Is there a bond in the 2pσ state of an electron and the charges 1 and 0.5?

An electron in ℝ³ has H = −½Δ − 1/r_A − 0.5/r_B in atomic units, with A and B fixed R apart. In ξ = (r_A+r_B)/R and η = (r_B−r_A)/R, the level that becomes 2p in the united atom, 2pσ, has axial angular momentum m = 0, no node in ξ and one node in η. With its energy E(R), does W = E + 0.5/R have a well, or dip under its limit at infinite R?

Bounds are rounded outwards (lower ones down, upper ones up), with the well's depth rounded down and distances after "good to" up. The percentage comes from the printed numbers.

1sσ and 2pσ never cross, so at large R they end at −1/2 (n = 1 on A) and −1/8 (n = 1 on B) (in a tie B's state is lower, as it feels the larger neighbour), 2pσ with parabolic numbers n₁ = 0, n₂ = 0. There W ≈ −1/8 − 1/(2R) (uncertified), which attracts at long range through the charges 1 and −0.5 of the fragments.

With E = −2p²/R², 2r_Ar_B(H−E) is the sum of X = −∂(ξ²−1)∂ + p²(ξ²−1) − 1.5Rξ on ξ > 1 and Y = −∂(1−η²)∂ + p²(1−η²) − 0.5Rη on |η| < 1. X's lowest eigenvalue α and Y's second β grow with p and cancel at the level, so 2pσ lies above a trial energy exactly when α + β > 0 there. On Laguerre and Legendre series, X and Y are diagonal plus a sum of squares. Dropping the squares beyond a cut gives exact floors under α and β, and zeroing the coefficients beyond it gives ceilings.
An uncertified scan of the curve suggests three distances, and their energies the trial value W = −0.214, where p² = 0.25R + 0.107R²:
R = 4, p² ≈ 2.7120: α ≥ −3.63 and β ≥ 3.65, so α + β ≥ 0.02.
R = 5, p² ≈ 3.9250: α ≤ −4.52 and β ≤ 4.50, so α + β ≤ −0.02.
R = 6, p² ≈ 5.3520: α ≥ −5.42 and β ≥ 5.46, so α + β ≥ 0.04.
So W is under −0.214 at 5 but above it at 4 and 6, and has a minimum between. Shorter cuts at N Laguerre and L Legendre terms show how many that takes:
N | L | W(4) ≥ | W(5) ≤ | W(6) ≥ | well? | time
2 | 3 | −0.2685 | −0.2107 | −0.2785 | undecided | 4 ms
2 | 5 | −0.2118 | −0.2161 | −0.2128 | yes | 5 ms
2 | 7 | −0.2114 | −0.2161 | −0.2114 | yes | 7 ms

Closer triples narrow it. W(4.8) is at least 0.00030 under W(4.6) and 0.00012 under W(5). W(4.84) is at least 1.0×10⁻⁶ under W(4.82) and 3.1×10⁻⁶ under W(4.86). W(4.835) is at least 5.1×10⁻⁹ under W(4.834) and 5.4×10⁻⁹ under W(4.836). So a minimum lies within 0.001 of 4.835, where W ≤ −0.2162.

Here are more enclosures along 2pσ. The kinetic energy T, and W's slope, which the virial theorem gives as −(W+T)/R from unrounded values, are uncertified.
R | E | W + 1/8 | T | slope
2.9 | [−0.3472, −0.3471] | [−0.0498, −0.0496] | 0.350 | −0.060
3.9 | [−0.3380, −0.3379] | [−0.0848, −0.0846] | 0.274 | −0.016
4.8 | [−0.3205, −0.3204] | [−0.0914, −0.0912] | 0.218 | −0.0004
6 | [−0.2948, −0.2947] | [−0.0865, −0.0863] | 0.170 | 0.0069
7.7 | [−0.2627, −0.2626] | [−0.0728, −0.0726] | 0.134 | 0.0083
12 | [−0.2115, −0.2114] | [−0.0449, −0.0447] | 0.116 | 0.0045
15 | [−0.1928, −0.1927] | [−0.0345, −0.0343] | 0.120 | 0.0026

To cover the gaps between these points, note that the product RE falls as R grows, with slope −T. So a floor under E at R keeps W ≥ −0.3 inwards as far as (RE + 0.5)/(−0.3):
E(15) ≥ −0.193 gives RW ≥ −2.395, good to 8.
E(8) ≥ −0.258 gives RW ≥ −1.564, good to 5.3.
E(5.3) ≥ −0.31 gives RW ≥ −1.143, good to 3.9.
E(3.9) ≥ −0.338 gives RW ≥ −0.8182, good to 2.8.
E(2.8) ≥ −0.347 gives RW ≥ −0.4716, good to 1.6.
E(1.6) ≥ −0.322 gives RW ≥ −0.0152, good to 0.1.
E(0.5) ≥ −0.286 gives RW ≥ 0.357, good to 0.
That is 7 steps. W ≥ −0.23 takes 16 steps (70 ms). W ≥ −0.219 takes 38 steps (0.2 s).

So the least W for R ≤ 15 is in [−0.219, −0.2162], a gap of 3.1% of the depth 0.0912 that comes next. 2pσ is bound by at least 0.0912 hartree (2.4 eV) against −1/8. Multiplying both charges by t, at R/t, multiplies E by t² and the repulsion by t³, so it stays bound for t < 1 + 0.0912×4.835/0.5, which is at least 1.88.